An electron in a layer with image forces, an electric field and a magnetic field: hypervirial bounds

In effective atomic units, H = −½ d²/dz² + 0.25/z + z + 0.125z² acts in the 1D continuum region 0 < z < 2, with ψ = 0 on both walls. The 1/z term is the repulsion from an image charge. The electric force is 1, towards the left wall. A magnetic field B = 0.5 lies in the plane of the walls, and the momentum along them centres its parabola at z = 0. Use moments of the density to locate E, the second level, and its force on the wall at z = R = 2, meaning −∂E/∂R at fixed potential.

Bounds, including intermediate ones, are rounded outwards (lower ones down, upper ones up). Gaps come from the printed numbers.

With z = 2x and e = 8E, u = ψ obeys −u″ + Qu = eu, where Q = 1/x + 16x + 4x². Let ∫u² dx = 1 and w = u′(1)². For g(0) = 0, the commutator with g∂ + ∂g gives ⟨Dg⟩ = g(1)w, where Dg = ½g‴ + 2(e − Q)g′ − Q′g. So
  g = x: w = 2e − ⟨1/x⟩ − 48⟨x⟩ − 16⟨x²⟩
  g = x²: w = 4e⟨x⟩ − 3 − 80⟨x²⟩ − 24⟨x³⟩
  g = x³: w = 6e⟨x²⟩ + 3 − 5⟨x⟩ − 112⟨x³⟩ − 32⟨x⁴⟩
  g = x⁴: w = 8e⟨x³⟩ + 12⟨x⟩ − 7⟨x²⟩ − 144⟨x⁴⟩ − 40⟨x⁵⟩
  g = x⁵: w = 10e⟨x⁴⟩ + 30⟨x²⟩ − 9⟨x³⟩ − 176⟨x⁵⟩ − 48⟨x⁶⟩
  g = x⁶: w = 12e⟨x⁵⟩ + 60⟨x³⟩ − 11⟨x⁴⟩ − 208⟨x⁶⟩ − 56⟨x⁷⟩
  g = x⁷: w = 14e⟨x⁶⟩ + 105⟨x⁴⟩ − 13⟨x⁵⟩ − 240⟨x⁷⟩ − 64⟨x⁸⟩
  g = x⁸: w = 16e⟨x⁷⟩ + 168⟨x⁵⟩ − 15⟨x⁶⟩ − 272⟨x⁸⟩ − 72⟨x⁹⟩
If Dg > 0 inside and g(1) ≤ 0, the two sides have opposite signs, so no level has that e. Dg is linear in e, so checking two energies excludes all between. The windows below are placed knowing the levels, from local-energy bounds.

g = −x − 27x² − 9x³ + 498x⁴ − 1124x⁵ + 930x⁶ − 267x⁷ has g(1) = 0 and
  x·Dg = e(−2x − 108x² − 54x³ + 3984x⁴ − 11240x⁵ + 11160x⁶ − 3738x⁷) + 1 + 54x + 6069x² − 35030x³ + 67572x⁴ − 109689x⁵ + 181375x⁶ − 139488x⁷ + 12000x⁸ + 17088x⁹.
At e = 30 that is 1 − 6x + 2829x² − 36650x³ + 187092x⁴ − 446889x⁵ + 516175x⁶ − 251628x⁷ + 12000x⁸ + 17088x⁹, which stays above 0.99 on 0 < x < 1, coming closest near x = 0.001.
At e = 33 that is 1 − 12x + 2505x² − 36812x³ + 199044x⁴ − 480609x⁵ + 549655x⁶ − 262842x⁷ + 12000x⁸ + 17088x⁹, which stays above 0.53 on 0 < x < 1, coming closest near x = 0.18.
This excludes 30 ≤ e ≤ 33.

g = −x − 21x² + x³ + 628x⁴ − 2084x⁵ + 2799x⁶ − 1734x⁷ + 412x⁸ has g(1) = 0 and
  x·Dg = e(−2x − 84x² + 6x³ + 5024x⁴ − 20840x⁵ + 33588x⁶ − 24276x⁷ + 6592x⁸) + 1 + 66x + 7579x² − 65220x³ + 187088x⁴ − 303323x⁵ + 433422x⁶ − 488340x⁷ + 259416x⁸ − 1088x⁹ − 29664x¹⁰.
At e = 38 that is 1 − 10x + 4387x² − 64992x³ + 378000x⁴ − 1095243x⁵ + 1709766x⁶ − 1410828x⁷ + 509912x⁸ − 1088x⁹ − 29664x¹⁰, which stays above 0.99 on 0 < x < 1, coming closest near x = 0.001.
At e = 40 that is 1 − 14x + 4219x² − 64980x³ + 388048x⁴ − 1136923x⁵ + 1776942x⁶ − 1459380x⁷ + 523096x⁸ − 1088x⁹ − 29664x¹⁰, which stays above 0.46 on 0 < x < 1, coming closest near x = 0.68.
This excludes 38 ≤ e ≤ 40.

Local-energy bounds show that the second level is the only one between e = 40 and 77, with the next Δ ≈ 49.7 higher. For each degree of g, linear programs extend chains of excluded windows inwards from those two values until the steps become small, each aimed part of the way to the known level and checked exactly. On what is left, any g with g(1) = 1 puts w between the extremes of Dg.
degree | new windows | e ≥ | e ≤ | gap/Δ | w ≥ | w ≤ | seconds
4 | 0 | 40 | 77 | 0.74 | – | – | 0.04
6 | 0 | 40 | 77 | 0.74 | – | – | 0.06
8 | 1 | 41 | 77 | 0.72 | – | – | 0.09
10 | 5 | 47 | 77 | 0.60 | – | – | 0.2
12 | 18 | 49.5 | 52.4 | 0.058 | 64.0 | 71.9 | 0.7
14 | 13 | 50.7 | 52.0 | 0.026 | 67.5 | 71.2 | 0.6
16 | 11 | 51.21 | 51.97 | 0.015 | 69.0 | 71.1 | 0.7
The best of these give 6.401 ≤ E ≤ 6.497, and the force w/(2R³) = w/16 lies between 4.31 and 4.45.

The eigenfunction has e ≈ 51.95, ⟨1/x⟩ ≈ 3.043, ⟨x⟩ ≈ 0.5108 and ⟨x²⟩ ≈ 0.3301 (uncertified), so the first relation reads w ≈ 103.90 − 3.04 − 24.52 − 5.28 ≈ 71.1.